Where the heavier nuclei go in LiH₄⁶⁺ as a piece of the triangular lattice

Sites 1–5 are fixed in the xy plane at (0,2), (1,1), (2,0), (2,2) and (3,3), with x in units of 0.45 and y in units of 0.45√3. Arrangement I has Li on 1; II has Li on 2; III has Li on 3; IV has Li on 4; V has Li on 5. The other sites hold protons. An electron in ℝ³ has H = −½Δ − Σ Zᵢ/rᵢ in atomic units, Zᵢ being the 5 charges and rᵢ its distances to them. How do I, II, III, IV and V rank by the ground energy E, and by E + U with the nuclear repulsion U?

Bounds are rounded outwards (lower ones down, upper ones up). Differences and the percentage come from the printed bounds.

First, each one's point group, its repulsion, and the upper bound from an atomic orbital exp(−Zᵢrᵢ) on the best site:
I (Cs): U = 9/0.9 + 4/√2.43 + 4/1.8 + 1/√5.67 is in [15.20818, 15.20819]. Site 1 feels the potential 2/0.9 + 1/1.56 + 1/1.8 ≈ 3.42, and gives E ≤ −7.88.
II (Cs): U = 11/0.9 + 2/√2.43 + 4/1.8 + 1/√5.67 is in [16.14740, 16.14741]. Site 2 feels the potential 3/0.9 + 1/1.8 ≈ 3.89, and gives E ≤ −8.33.
III (Cs): U = 7/0.9 + 4/√2.43 + 4/1.8 + 3/√5.67 is in [13.82588, 13.82589]. Site 3 feels the potential 1/0.9 + 1/1.56 + 1/1.8 + 1/2.38 ≈ 2.73, and gives E ≤ −7.20.
IV (Cs): U = 11/0.9 + 4/√2.43 + 2/1.8 + 1/√5.67 is in [16.31929, 16.31930]. Site 4 feels the potential 3/0.9 + 1/1.56 ≈ 3.97, and gives E ≤ −8.41.
V (Cs): U = 7/0.9 + 4/√2.43 + 4/1.8 + 3/√5.67 is in [13.82588, 13.82589]. Site 5 feels the potential 1/0.9 + 1/1.56 + 1/1.8 + 1/2.38 ≈ 2.73, and gives E ≤ −7.20.

By Lieb's monotonicity theorem, E can't fall if none of the 10 distances shrinks. No matching of equal nuclei does that for any two of I, II, III, IV and V.

Write E = −k²/2. Relative to −½Δ + k²/2, each k/rᵢ has the eigenvalue 1/n on the nth shell of Sturmians (hydrogen orbitals with exponent k) about its site. Raising these to 1/(N+1) past shell N can only strengthen the attraction, and dropping them only weaken it, so finite matrices enclose E (Birman–Schwinger). The table has these enclosures, and how many of the 10 pairs they order.
N | I | II | III | IV | V | by E | by E+U | time
2 | [−9.67, −6.15] | [−9.77, −6.44] | [−9.53, −5.47] | [−9.77, −6.47] | [−9.53, −5.47] | 0 | 0 | 60 ms
4 | [−8.38, −7.47] | [−8.69, −7.91] | [−7.89, −6.61] | [−8.73, −8.03] | [−7.89, −6.62] | 4 | 4 | 90 ms
6 | [−8.18, −7.86] | [−8.52, −8.25] | [−7.55, −7.06] | [−8.58, −8.35] | [−7.55, −7.06] | 8 | 8 | 0.2 s
8 | [−8.12, −7.96] | [−8.47, −8.34] | [−7.45, −7.21] | [−8.54, −8.42] | [−7.45, −7.21] | 8 | 8 | 0.7 s
11 | [−8.083, −8.016] | [−8.444, −8.388] | [−7.40, −7.29] | [−8.514, −8.464] | [−7.40, −7.29] | 9 | 9 | 4.8 s

N = 11 leaves open III/V in E, and III/V in E + U. The ground state is invariant under its point group, and the same shells give a floor ρ under the second invariant level. So an invariant Gaussian trial function with variance σ² has Temple's E ≥ ⟨H⟩ − σ²/(ρ − ⟨H⟩).
III: 410 functions (10 s) give E ≤ ⟨H⟩ ≤ −7.354041 and σ² ≤ 0.000410; with ρ = −5.29, E(III) ≥ −7.354041 − 0.000410/2.064041 ≥ −7.35424.
V: 410 functions (10 s) give E ≤ ⟨H⟩ ≤ −7.356705 and σ² ≤ 0.000422; with ρ = −5.28, E(V) ≥ −7.356705 − 0.000422/2.076705 ≥ −7.35691.

With the best bounds above, the differences in E are II − IV in [0.02, 0.13], I − II in [0.30, 0.43], V − I in [0.659, 0.727] and III − V in [0.00246, 0.00287]. So IV < II < I < V < III. The widest enclosure is 6.0% of the least difference between IV and III, 1.10976. The differences in E + U are III − V in [0.00245, 0.00288], I − III in [0.653, 0.721], II − I in [0.51, 0.64] and IV − II in [0.04, 0.16]. So V < III < I < II < IV.